Certified correlations of the spin-½ XX chain with a field along z

Each site n ∈ ℤ has a spin Sₙ of length ½ (ħ = 1), and

H = Σₙ [SˣₙSˣₙ₊₁ + SʸₙSʸₙ₊₁ − 0.5 Sᶻₙ].

Bound the mean of O = SˣₙSˣₙ₊₂ + SʸₙSʸₙ₊₂, averaged over n, in every ground state, and then other correlations.

Bounds are rounded outwards (lower ones down, upper ones up). Widths come from the printed bounds.

The spectrum of O runs from −0.5 to 0.5. A matrix-product state of bond dimension χ = 48 has energy at most U = −0.3589 per site. A ground state of H is a trial state for H + tΣₙO, so if that operator's energy is at least L(t), then t⟨O⟩ ≥ L(t) − U.

For t = 0.25, that operator is the sum of the translates of

K = 0.263 (Sˣ₁Sˣ₂ + Sʸ₁Sʸ₂) + 0.474 (Sˣ₂Sˣ₃ + Sʸ₂Sʸ₃) + 0.263 (Sˣ₃Sˣ₄ + Sʸ₃Sʸ₄) − 0.046 Sᶻ₁ − 0.204 Sᶻ₂ − 0.204 Sᶻ₃ − 0.046 Sᶻ₄ + 0.125 (Sˣ₁Sˣ₃ + Sʸ₁Sʸ₃) + 0.125 (Sˣ₂Sˣ₄ + Sʸ₂Sʸ₄).

The lowest sectors of K begin at −0.32279 for total Sᶻ = 0, −0.32301 for 1 and −0.25 for 2. So ⟨O⟩ ≥ (−0.324 + 0.3589)/0.25 ≥ 0.139.

For t = −0.5, take

K = 0.31 (Sˣ₁Sˣ₂ + Sʸ₁Sʸ₂) + 0.38 (Sˣ₂Sˣ₃ + Sʸ₂Sʸ₃) + 0.31 (Sˣ₃Sˣ₄ + Sʸ₃Sʸ₄) − 0.091 Sᶻ₁ − 0.159 Sᶻ₂ − 0.159 Sᶻ₃ − 0.091 Sᶻ₄ − 0.25 (Sˣ₁Sˣ₃ + Sʸ₁Sʸ₃) − 0.25 (Sˣ₂Sˣ₄ + Sʸ₂Sʸ₄).

The lowest sectors of K begin at −0.278 for total Sᶻ = −1, −0.5067 for 0 and −0.5066 for 1. So ⟨O⟩ ≤ (−0.507 + 0.3589)/(−0.5) ≤ 0.297.

Averaged over translations, any state's density matrix on S₁…S₇ has equal marginals on its first and last six spins. Minimizing the energy over all such matrices, at round values of t picked with hindsight from the optimization below, gives:

t | L(t) | ⟨O⟩
−1 | −0.620 | ≤ 0.262
−0.5 | −0.483 | ≤ 0.249
−0.2 | −0.4101 | ≤ 0.256
0.1 | −0.3457 | ≥ 0.132
0.2 | −0.3262 | ≥ 0.163
0.5 | −0.292 | ≥ 0.133

With t optimized for each side, and shown rounded, the interval closes as follows. Each row rests on separate certificates, which are not printed. Widths are fractions of the operator's spectral range.

cluster | L(0) | best t (lower, upper) | ⟨O⟩ | width | time
S₁S₂S₃ | −0.417 | 0.302, −1.55 | 0.122 to 0.372 | 25% | 0.04 s
S₁…S₄ | −0.379 | 0.348, −0.54 | 0.156 to 0.292 | 14% | 0.06 s
S₁…S₅ | −0.374 | 0.364, −0.67 | 0.157 to 0.290 | 13% | 0.08 s
S₁…S₆ | −0.373 | 0.355, −0.78 | 0.160 to 0.264 | 10% | 0.1 s
S₁…S₇ | −0.3663 | 0.28, −0.40 | 0.167 to 0.247 | 8.0% | 0.4 s

Without any U, S₁…S₇ allows −0.354 to 0.354; with U = −0.312 (χ = 1), 0.052 to 0.304; with U = −0.355 (χ = 2), 0.154 to 0.255.

The same method bounds other means. The last two columns, from the density matrix that gives L(0) and from the trial state, are uncertified.

operator | spectral range | proved on S₁…S₇ | width | at L(0) | trial state
SˣₙSˣₙ₊₁ + SʸₙSʸₙ₊₁ | 1 | −0.318 to −0.239 | 7.9% | −0.280 | −0.276
Sᶻₙ | 1 | 0.083 to 0.239 | 16% | 0.172 | 0.167
SᶻₙSᶻₙ₊₁ | 0.5 | −0.101 to 0.002 | 21% | −0.049 | −0.048
SᶻₙSᶻₙ₊₂ | 0.5 | −0.023 to 0.033 | 11% | 0.005 | 0.009
SˣₙSˣₙ₊₂ + SʸₙSʸₙ₊₂ | 1 | 0.167 to 0.247 | 8.0% | 0.211 | 0.198
SᶻₙSᶻₙ₊₃ | 0.5 | −0.013 to 0.065 | 16% | 0.029 | 0.028
SˣₙSˣₙ₊₃ + SʸₙSʸₙ₊₃ | 1 | −0.231 to −0.105 | 13% | −0.174 | −0.155
SᶻₙSᶻₙ₊₄ | 0.5 | −0.031 to 0.073 | 21% | 0.019 | 0.023
SˣₙSˣₙ₊₄ + SʸₙSʸₙ₊₄ | 1 | 0.095 to 0.236 | 14% | 0.174 | 0.137

The signs of ⟨SᶻₙSᶻₙ₊₁⟩, ⟨SᶻₙSᶻₙ₊₂⟩, ⟨SᶻₙSᶻₙ₊₃⟩ and ⟨SᶻₙSᶻₙ₊₄⟩ stay open.